A one-dimensional cluster ABCD with contact forces

The real line holds one particle A of mass 2, one particle B of mass 5, one particle C of mass 2 and a fixed centre D. H = Σpᵢ²/2mᵢ + Σgᵢⱼδ(xᵢ − xⱼ) over six pairs (ħ = 1), where g(AB) = −1, g(AC) = −4, g(AD) = −3, g(BC) = 2, g(BD) = −2 and g(CD) = −1. Is ABCD stable, and where is the bottom E of its spectrum?

Decimal bounds, including those on the margin of stability, are rounded outwards (lower ones down, upper ones up). Percentages come from the printed bounds.

A pair of reduced mass μ has the cusp exp(−κ|x|), with κ = −μg: κ(AB) = 1 × 10/7 = 10/7, κ(AC) = 4 × 1 = 4, κ(AD) = 3 × 2 = 6, κ(BC) = −2 × 10/7 = −20/7, κ(BD) = 2 × 5 = 10 and κ(CD) = 1 × 2 = 2. So AB is bound at −½ × 10/7 × 1 = −5/7, AC is bound at −½ × 4 × 4 = −8, AD is bound at −½ × 6 × 3 = −9, BD is bound at −½ × 10 × 2 = −10 and CD is bound at −½ × 2 × 1 = −1.

Share each particle's kinetic energy equally among its attractive pairs (three for A, two for B, two for C), which then have reduced masses μ(AB) = 15/4, μ(AC) = 12/5, μ(AD) = 6, μ(BD) = 10 and μ(CD) = 4. Dropping the BC repulsion leaves E ≥ −Σμg²/2 = −2803/40 = −70.0750.

Barta: E is at least the least Hψ/ψ of any positive ψ. The product ψ of the six cusps cancels every δ, and decays in each gap at the rate a = Σκ of the pairs spanning it. With vᵢ = −∂ᵢ ln ψ/mᵢ, the twelve orderings up to reflection have
ordering | a | v | Hψ/ψ = −Σ½mv² | probability, rounded to sum to 1
ABCD | 80/7, 120/7, 18 | −40/7, −8/7, −3/7, 0 | −1769/49 | 0.0152
ABDC | 80/7, 120/7, 22/7 | −40/7, −8/7, 0, 11/7 | −1881/49 | 0.0871
ACBD | 80/7, 46/7, 18 | −40/7, 17/7, −16/7, 0 | −2529/49 | 0.0397
ACDB | 80/7, 46/7, 60/7 | −40/7, 17/7, 0, 12/7 | −2249/49 | 0.0833
ADBC | 80/7, 122/7, 22/7 | −40/7, 0, 20/7, 11/7 | −2721/49 | 0.0856
ADCB | 80/7, 122/7, 60/7 | −40/7, 0, 31/7, 12/7 | −2921/49 | 0.0314
BACD | 60/7, 120/7, 18 | −12/7, −30/7, −3/7, 0 | −1269/49 | 0.0203
BADC | 60/7, 120/7, 22/7 | −12/7, −30/7, 0, 11/7 | −1381/49 | 0.1161
BCAD | 60/7, 122/7, 18 | −12/7, −31/7, −2/7, 0 | −1325/49 | 0.0199
BDAC | 60/7, 46/7, 22/7 | −12/7, 0, 12/7, 11/7 | −625/49 | 0.3028
CABD | 22/7, 46/7, 18 | −11/7, −12/7, −16/7, 0 | −905/49 | 0.1442
CBAD | 22/7, 122/7, 18 | −11/7, −20/7, −2/7, 0 | −1125/49 | 0.0544
The least value, in ADCB, proves E ≥ −2921/49 ≥ −59.6123. The probabilities go as 1/Πa, and averaging with their unrounded values gives E ≤ −28.4992.

The v need not be a gradient. Squaring ∂ᵢ + mᵢvᵢ proves E ≥ −max Σ½mv² whenever the separation speeds of two neighbours, before and after their exchange, add up to at least −2g: 2 for AB, 8 for AC, 6 for AD, −4 for BC, 4 for BD and 2 for CD. The centre D keeps v = 0. The optimum rounds to this, with v reversed and negated in mirror images.
ordering | v | Σ½mv²
ABCD | −5.58, −0.79, −0.54, 0 | 32.98825
ABDC | −4.97, −1.58, 0, 1.46 | 33.0735
ACBD | −4.1, 2.08, −2.17, 0 | 32.90865
ACDB | −4.7, 1.61, 0, 1.83 | 33.05435
ADBC | −4.14, 0, 2.42, 1.08 | 32.947
ADCB | −4.2, 0, 3.61, 0.95 | 32.92835
BACD | −2, −4.79, 0.28, 0 | 33.0225
BADC | −2.35, −3.74, 0, 2.28 | 32.99225
BCAD | −1.71, −4.73, −1.8, 0 | 32.92315
BDAC | −2.21, 0, 2.26, 3.95 | 32.92035
CABD | −4.32, −2.5, −1.79, 0 | 32.92265
CBAD | −2.17, −3.15, −1.86, 0 | 32.97475
In BDAC, for instance, BD has 2.21 + 1.79 = 4 with DBAC, DA has 2.26 + 3.74 = 6 with BADC and AC has 1.69 + 6.31 = 8 with BDCA. Hence E ≥ −33.0735.

For an upper bound, let the rate in a gap depend freely on the two groups that it separates: a = 10 for A–BCD, 9.7 for B–ACD, 5.1 for C–ABD, 19.4 for D–ABC, 17.7 for AB–CD, 8.9 for AC–BD and 17.3 for AD–BC.
ordering | probability, rounded to sum to 1 | v | Σ½mv² | contacts Σga
ABCD | 0.0274 | −5, −1.54, −0.85, 0 | 31.65 | −10 + 35.4 − 19.4 = 6
ABDC | 0.1044 | −5, −1.54, 0, 2.55 | 37.43 | −10 − 35.4 − 5.1 = −50.5
ACBD | 0.0546 | −5, 0.55, −2.1, 0 | 36.33 | −40 + 17.8 − 38.8 = −61
ACDB | 0.1092 | −5, 0.55, 0, 1.94 | 34.71 | −40 − 8.9 − 19.4 = −68.3
ADBC | 0.1069 | −5, 0, 2.44, 2.55 | 46.39 | −30 − 34.6 + 10.2 = −54.4
ADCB | 0.0562 | −5, 0, 3.8, 1.94 | 48.85 | −30 − 17.3 + 19.4 = −27.9
BACD | 0.0283 | −1.94, −4, −0.85, 0 | 26.13 | −9.7 − 70.8 − 19.4 = −99.9
BADC | 0.1077 | −1.94, −4, 0, 2.55 | 31.91 | −9.7 − 53.1 − 5.1 = −67.9
BCAD | 0.0290 | −1.94, −3.8, −1.05, 0 | 24.95 | 19.4 − 69.2 − 58.2 = −108
BDAC | 0.2141 | −1.94, 0, 1.9, 2.55 | 19.52 | −19.4 − 26.7 − 20.4 = −66.5
CABD | 0.1071 | −2.55, −1.9, −2.1, 0 | 21.14 | −20.4 − 8.9 − 38.8 = −68.1
CBAD | 0.0551 | −2.55, −2.44, −1.05, 0 | 22.49 | 10.2 − 17.3 − 58.2 = −65.3
The unrounded entries give E ≤ −30.8407, and sums of 3, 8 and 24 such functions give −31.1302, −31.3930 and −31.5033 (1.2 s).

Against E ≤ −31.5033, relative gaps are 122% for shared kinetic energy, 89% for Barta and 4.7% for the unrounded v, whose bound is −32.9738 (80 ms). Dropping the BC repulsion lowers that to −38.421. Uncertified, the optimum's multipliers (and the trial state) give probability 0.155 (0.192) to BDAC, 0.148 (0.125) to ADBC and 0.119 (0.115) to ABDC, the trial state's three likeliest orderings, while ⟨δ⟩ is 4.91 (4.64) for AB, 4.71 (4.42) for AC, 7.45 (7.19) for AD, 1.74 (2.42) for BC, 10.05 (9.97) for BD and 3.22 (3.90) for CD.

The same bound on the fragments gives thresholds of at least −23.6066 for B + ACD, at least −23.3009 for C + ABD, −18 for AC + BD, at least −10.0001 for A + BCD, −9 for AD + BC, at least −8.1939 for D + ABC and −12/7 for AB + CD. So ABCD is stable, by at least 7.8967, or about 25% of |E|.